A waveguide of width 2 with two bulges

x | 0 | 3 | 5 | 11 | 17 | 18 | 24 | 27 | 31 | 33 | 37 | 39
ceiling | 2 | 1 | 2 | 2 | 3 | 2 | 2 | 1 | 2 | 3 | 4 | 2
floor | 0 | 0 | 0 | 0 | 0 | 0 | 0 | 0 | 0 | 0 | 0 | 0

Two hard walls run straight between these heights, and level beyond them. Bound the eigenvalues λₙ of −∇² below the continuum.

Bounds are rounded outwards (lower ones down, upper ones up), and all levels with the potential V are rounded down. Gaps and percentages come from the printed numbers.

The continuum's edge is π²/4 = 2.467401. A cross-section of width w costs at least V = π²/w², so the lowest level of −f″ + Vf is a lower bound. Trial states f(x) times the local transverse ground state instead see W = V + (π²(a² + ab + b²)/3 + (a − b)²/4)/w², where a and b are the floor's and ceiling's slopes. So every level of −f″ + Wf is an upper bound (Born–Huang).

x | w | a, b | Ww²
0 to 3 | 2 to 1 | 0, −1/3 | 28π²/27 + 1/36 = 10.26
3 to 5 | 1 to 2 | 0, 1/2 | 13π²/12 + 1/16 = 10.75
5 to 11 | 2 | 0, 0 | π² = 9.870
11 to 17 | 2 to 3 | 0, 1/6 | 109π²/108 + 1/144 = 9.968
17 to 18 | 3 to 2 | 0, −1 | 4π²/3 + 1/4 = 13.41
18 to 24 | 2 | 0, 0 | π² = 9.870
24 to 27 | 2 to 1 | 0, −1/3 | 28π²/27 + 1/36 = 10.26
27 to 31 | 1 to 2 | 0, 1/4 | 49π²/48 + 1/64 = 10.09
31 to 33 | 2 to 3 | 0, 1/2 | 13π²/12 + 1/16 = 10.75
33 to 37 | 3 to 4 | 0, 1/4 | 49π²/48 + 1/64 = 10.09
37 to 39 | 4 to 2 | 0, −1 | 4π²/3 + 1/4 = 13.41

At the energy edge − κ², the solution that decays on the left starts with f′/f = κ. By Sturm, a level lies lower exactly if f has a node or ends with f′/f < −κ. In unit steps, integrate with each step's least V at κ = 1.3, and with its largest W at κ = 1.1. The integration carries unrounded values.

to x | w there | least V | f′/f | largest W | f′/f
1 | 5/3 | 2.467 | 1.300 | 3.695 | 1.538
2 | 4/3 | 3.553 | 1.651 | 5.773 | 2.115
3 | 1 | 5.552 | 2.177 | 10.263 | 2.998
4 | 3/2 | 4.386 | 1.906 | 10.755 | 3.082
5 | 2 | 2.467 | 1.337 | 4.780 | 1.898
6 | 2 | 2.467 | 1.303 | 2.467 | 1.167
7 | 2 | 2.467 | 1.300 | 2.467 | 1.107
8 | 2 | 2.467 | 1.300 | 2.467 | 1.101
9 | 2 | 2.467 | 1.300 | 2.467 | 1.100
10 | 2 | 2.467 | 1.300 | 2.467 | 1.100
11 | 2 | 2.467 | 1.300 | 2.467 | 1.100
12 | 13/6 | 2.102 | 1.165 | 2.492 | 1.110
13 | 7/3 | 1.813 | 1.036 | 2.123 | 0.956
14 | 5/2 | 1.579 | 0.917 | 1.831 | 0.797
15 | 8/3 | 1.388 | 0.808 | 1.595 | 0.641
16 | 17/6 | 1.229 | 0.705 | 1.402 | 0.483
17 | 3 | 1.097 | 0.607 | 1.242 | 0.315
18 | 2 | 1.097 | 0.578 | 3.352 | 1.348
19 | 2 | 2.467 | 1.228 | 2.467 | 1.125
20 | 2 | 2.467 | 1.294 | 2.467 | 1.103
21 | 2 | 2.467 | 1.300 | 2.467 | 1.100
22 | 2 | 2.467 | 1.300 | 2.467 | 1.100
23 | 2 | 2.467 | 1.300 | 2.467 | 1.100
24 | 2 | 2.467 | 1.300 | 2.467 | 1.100
25 | 5/3 | 2.467 | 1.300 | 3.695 | 1.538
26 | 4/3 | 3.553 | 1.651 | 5.773 | 2.115
27 | 1 | 5.552 | 2.177 | 10.263 | 2.998
28 | 5/4 | 6.317 | 2.352 | 10.091 | 2.972
29 | 3/2 | 4.386 | 1.909 | 6.458 | 2.287
30 | 7/4 | 3.223 | 1.577 | 4.485 | 1.808
31 | 2 | 2.467 | 1.319 | 3.295 | 1.447
32 | 5/2 | 1.579 | 0.954 | 2.689 | 1.217
33 | 3 | 1.097 | 0.667 | 1.721 | 0.787
34 | 13/4 | 0.934 | 0.500 | 1.121 | 0.353
35 | 7/2 | 0.806 | 0.353 | 0.955 | 0.012
36 | 15/4 | 0.702 | 0.202 | 0.824 | −0.491
37 | 4 | 0.617 | 0.027 | 0.718 | −2.914
38 | 3 | 0.617 | −0.139 | 1.490 | node
39 | 2 | 1.097 | 0.172 | 3.352 | –

The first ends above −1.3 with no node, so no level is below 0.7774. The second has a node, so λ₁ ≤ 1.258. These and finer steps give these levels, where with V only the first is a bound:

step | levels with V | with W
1 | 0.8749, 1.354, 1.432, 1.928, 1.984, 2.4561 | 1.137, 1.777, 1.861, 2.4170
1/4 | 0.9349, 1.462, 1.518, 2.086, 2.096 | 1.047, 1.652, 1.677, 2.268, 2.3962
1/32 | 0.9554, 1.499, 1.547, 2.134, 2.139 | 1.024, 1.620, 1.633, 2.227, 2.330

Cutting off a lead 1.5 widths down with a Robin wall of coefficient κ leaves a tail that costs at least its threshold minus κ². So λₙ is at least the smaller of that and the cut region's n-th level, which finite elements bound by Lehmann–Goerisch. The same functions, with tails that decay at the rate κ, give upper bounds. Binding is the edge minus the upper bound.

n | κ | lower | upper | binding/edge | gap/binding
1 | 1.209 | 1.00429 | 1.00430 | 59.3% | 0.00068%
2 | 0.9344 | 1.59397 | 1.59398 | 35.4% | 0.0011%
3 | 0.933 | 1.59661 | 1.59662 | 35.3% | 0.0011%
4 | 0.5233 | 2.19346 | 2.19347 | 11.1% | 0.0037%
5 | 0.4667 | 2.24945 | 2.24947 | 8.83% | 0.0092%

Neumann cuts at x = 0 and 39 leave level 6 at or above 2.552, so exactly five levels lie below the edge. Of the binding energies of the first five, in steps of 1/32, V gives 103%, 111%, 106%, 122% and 151%, and W gives 99%, 97%, 96%, 88% and 63%.